Barta's bound for the XY model on an 18-site fragment of the simple cubic lattice

For 18 spins 1/2, H = Σ (SᵢˣSⱼˣ + SᵢʸSⱼʸ) over 33 bonds: 1–2, 1–4, 1–10, 2–3, 2–5, 2–11, 3–6, 3–12, 4–5, 4–7, 4–13, 5–6, 5–8, 5–14, 6–9, 6–15, 7–8, 7–16, 8–9, 8–17, 9–18, 10–11, 10–13, 11–12, 11–14, 12–15, 13–14, 13–16, 14–15, 14–17, 15–18, 16–17, 17–18. Bound the lowest energy E with total Sᶻ = 0, and the step from E to the lowest energy with Sᶻ = 1.

Bounds are rounded outwards (lower ones down, upper ones up) unless marked “about”, and the stars' minima are rounded down. Errors and the step's range come from the printed bounds.

Rotating the sublattice {1,3,5,7,9,11,13,15,17} by π about z (Marshall) makes every exchange element −1/2, so E ≥ min Hψ/ψ for any ψ > 0 on the 48,620 configurations with 9 spins down. If a counts antiparallel bonds, ψ = 1 has Hψ/ψ = −0.5a. As a is at most 33 and averages 33×2×9×9/(18×17) = 297/17, −16.5 ≤ E ≤ −8.735.

Take ψ = tᵃ with t = 1.11. Exchanging an antiparallel bond's spins adds −½t^(the change in a) to the diagonal energy. The worst configuration at 12 of the 22 values of a:
a | configurations | down spins of the worst | Hψ/ψ
33 | 2 | {1,3,5,7,9,11,13,15,17} | −½(4t⁻⁴ + 16t⁻⁵ + 4t⁻⁶ + 8t⁻⁷ + t⁻⁸) ≥ −9.278
28 | 32 | {1,3,5,7,9,11,13,15,16} | −½(t⁵ + t⁻¹ + t⁻² + 5t⁻³ + 3t⁻⁴ + 11t⁻⁵ + 3t⁻⁶ + 3t⁻⁷) ≥ −9.304
26 | 80 | {1,3,5,7,9,11,13,14,15} | −½(t⁷ + 2t⁻¹ + 2t⁻² + 7t⁻³ + 5t⁻⁴ + 9t⁻⁵) ≥ −9.628
24 | 432 | {1,3,5,7,9,10,14,15,16} | −½(4t + 9t⁻¹ + 2t⁻² + 5t⁻³ + t⁻⁴ + 3t⁻⁵) ≥ −10.134
22 | 1600 | {1,3,6,7,8,11,13,14,15} | −½(2t³ + t² + 2t + 2 + 6t⁻¹ + 3t⁻² + 5t⁻³ + t⁻⁴) ≥ −10.172
20 | 4368 | {1,3,7,8,9,10,13,14,15} | −½(2t³ + 2t² + 4t + 3 + 6t⁻¹ + 2t⁻² + t⁻³) ≥ −10.200
19 | 6256 | {1,2,6,7,9,11,14,15,16} | −½(16t + 3) ≥ −10.380
18 | 7152 | {2,5,6,7,8,10,11,15,16} | −½(2t³ + 2t² + 11t + 1 + 2t⁻¹) ≥ −10.106
16 | 6544 | {2,4,5,8,9,11,12,13,14} | −½(t⁵ + 4t³ + 2t² + 8t + 1) ≥ −9.750
14 | 3232 | {2,5,6,8,9,10,11,13,14} | −½(2t⁵ + t⁴ + 4t³ + 4t² + 3t) ≥ −9.309
12 | 704 | {1,2,3,7…12} | −½(t⁷ + 3t⁵ + t⁴ + 3t³ + 2t² + 2t) ≥ −8.719
10 | 96 | {1,2,4,5,6,10,11,13,14} | −½(t⁷ + 4t⁵ + 2t³ + t + 1 + t⁻¹) ≥ −7.282
The other values of a give at least −10.368, so E ≥ −10.380.

For comparison, a star of d bonds with Sᶻ = m has its lowest level at −Δ/4 − ½√((d+1)²/4 + (Δ² − 1)m²) if |m| ≤ (d − 1)/2, where Δ = 0 is the zz coupling. Its polarized states, at Δd/4, lie higher. H is the sum of the stars of 3, 4 and 5 bonds around {1,3,5,7,9,11,13,15,17}, with the minima −4/4, −½√(2.5² − 1×0.5²) and −6/4, so E ≥ −4×1 − 4×1.225 − 1.5 = −10.4.

The eigenvector certifies −9.33353 ≤ E ≤ −9.33352. Barta's and Rayleigh's bounds, each optimized, with parameters counted after symmetry and errors relative to that upper end:
  tᵃ (1 parameter): −10.369 (11%) and −9.220 (1.2%)
  a factor per bond (5 parameters, 0.1 s): −10.203 (9.3%) and −9.245 (0.95%)
  + pairs at distance 2 (11 parameters, 0.2 s): −9.762 (4.6%) and −9.317 (0.18%)
  + all pairs (16 parameters, 0.4 s): −9.602 (2.9%) and −9.3284 (0.055%)
Rayleigh's best t is about 1.133, and at its unrounded value Barta's bound is about −10.6.

With 8 spins down, such functions give [−9.456, −9.2049]. So by them alone the step lies between −9.456 + 9.3284 = −0.1276 and −9.2049 + 9.602 = 0.3971, which doesn't even show its sign. That sector's eigenvector certifies [−9.20892, −9.20891], and the two eigenvectors narrow the difference to [0.1246, 0.12462].